Is there a bond in the 4fδ state of an electron and the charges 1 and 2/3?

An electron in ℝ³ has H = −½Δ − 1/r_A − 2/(3r_B) in atomic units, with A and B fixed R apart. In ξ = (r_A+r_B)/R and η = (r_B−r_A)/R, the level that becomes 4f in the united atom, 4fδ, has axial angular momentum m = 2, no node in ξ and one node in η. With its energy E(R), does W = E + 2/(3R) have a well, or dip under its limit at infinite R?

Bounds are rounded outwards (lower ones down, upper ones up), with the well's depth rounded down and distances after "good to" up. The percentage comes from the printed numbers.

3dδ and 4fδ never cross, so at large R they end at −1/18 (n = 3 on A) and −1/32 (n = 4 on A), 4fδ with parabolic numbers n₁ = 0, n₂ = 1. There W ≈ −1/32 − 4/R² + 48/R³ (uncertified), which attracts at long range through the n = 4 state's dipole in the field of charge 2/3.

With E = −2p²/R², 2r_Ar_B(H−E) is the sum of X = −∂(ξ²−1)∂ + 4/(ξ²−1) + p²(ξ²−1) − (5/3)Rξ on ξ > 1 and Y = −∂(1−η²)∂ + 4/(1−η²) + p²(1−η²) − (1/3)Rη on |η| < 1. X's lowest eigenvalue α and Y's second β grow with p and cancel at the level, so 4fδ lies above a trial energy exactly when α + β > 0 there. On Laguerre and Legendre series, X and Y are diagonal plus a sum of squares. Dropping the squares beyond a cut gives exact floors under α and β, and zeroing the coefficients beyond it gives ceilings.
An uncertified scan of the curve suggests three distances, and their energies the trial value W = −0.0378, where p² = (1/3)R + 0.0189R²:
R = 20, p² ≈ 14.227: α ≥ −21.93 and β ≥ 22.01, so α + β ≥ 0.08.
R = 25, p² ≈ 20.146: α ≤ −26.69 and β ≤ 26.62, so α + β ≤ −0.07.
R = 30, p² ≈ 27.010: α ≥ −31.3 and β ≥ 31.9, so α + β ≥ 0.6.
So W is under −0.0378 at 25 but above it at 20 and 30, and has a minimum between. Shorter cuts at N Laguerre and L Legendre terms show how many that takes:
N | L | W(20) ≥ | W(25) ≤ | W(30) ≥ | well? | time
2 | 3 | −0.05823 | −0.03633 | −0.08237 | undecided | 8 ms
2 | 5 | −0.03894 | −0.03779 | −0.04128 | undecided | 8 ms
2 | 7 | −0.03790 | −0.03787 | −0.03723 | undecided | 8 ms
3 | 9 | −0.03760 | −0.03793 | −0.03689 | yes | 10 ms

Closer triples narrow it. W(23) is at least 4.7×10⁻⁵ under W(22) and 3.3×10⁻⁵ under W(24). W(23) is at least 2.4×10⁻⁶ under W(22.8) and 8.0×10⁻⁷ under W(23.2). W(23.04) is at least 2.9×10⁻⁸ under W(23.02) and 2.2×10⁻⁹ under W(23.06). So a minimum lies within 0.02 of 23.04, where W ≤ −0.03806.

Here are more enclosures along 4fδ. The kinetic energy T, and W's slope, which the virial theorem gives as −(W+T)/R from unrounded values, are uncertified.
R | E | W + 1/32 | T | slope
14 | [−0.07879, −0.07878] | [0.00007, 0.00009] | 0.0615 | −0.0022
18 | [−0.07360, −0.07359] | [−0.00532, −0.00530] | 0.0496 | −0.00073
23 | [−0.06706, −0.06705] | [−0.00683, −0.00681] | 0.0382 | −4×10⁻⁶
29 | [−0.06013, −0.06012] | [−0.00590, −0.00588] | 0.0299 | 0.00025
37 | [−0.05300, −0.05299] | [−0.00374, −0.00372] | 0.0254 | 0.00026
58 | [−0.04381, −0.04380] | [−0.00107, −0.00105] | 0.0301 | 3.9×10⁻⁵
80 | [−0.04014, −0.04013] | [−0.00056, −0.00054] | 0.0307 | 1.4×10⁻⁵

To cover the gaps between these points, note that the product RE falls as R grows, with slope −T. So a floor under E at R keeps W ≥ −0.044 inwards as far as (RE + 2/3)/(−0.044):
E(80) ≥ −0.0402 gives RW ≥ −3.216 + 2/3, good to 58.
E(58) ≥ −0.0439 gives RW ≥ −2.5462 + 2/3, good to 43.
E(43) ≥ −0.0492 gives RW ≥ −2.1156 + 2/3, good to 33.
E(33) ≥ −0.0563 gives RW ≥ −1.8579 + 2/3, good to 27.1.
E(27.1) ≥ −0.0622 gives RW ≥ −1.68562 + 2/3, good to 23.2.
E(23.2) ≥ −0.0669 gives RW ≥ −1.55208 + 2/3, good to 20.2.
E(20.2) ≥ −0.0707 gives RW ≥ −1.42814 + 2/3, good to 17.4.
E(17.4) ≥ −0.0744 gives RW ≥ −1.29456 + 2/3, good to 14.3.
E(14.3) ≥ −0.0785 gives RW ≥ −1.12255 + 2/3, good to 10.4.
E(10.4) ≥ −0.0829 gives RW ≥ −0.86216 + 2/3, good to 4.5.
E(4.5) ≥ −0.0866 gives RW ≥ −0.3897 + 2/3, good to 0.
That is 11 steps. W ≥ −0.0392 takes 27 steps (0.2 s). W ≥ −0.03825 takes 65 steps (0.5 s).

So the least W for R ≤ 80 is in [−0.03825, −0.03806], a gap of 2.8% of the depth 0.00681 that comes next. 4fδ is bound by at least 0.00681 hartree (0.18 eV) against −1/32. Multiplying both charges by t, at R/t, multiplies E by t² and the repulsion by t³, so it stays bound for t < 1 + 0.00681×23.04/(2/3), which is at least 1.23.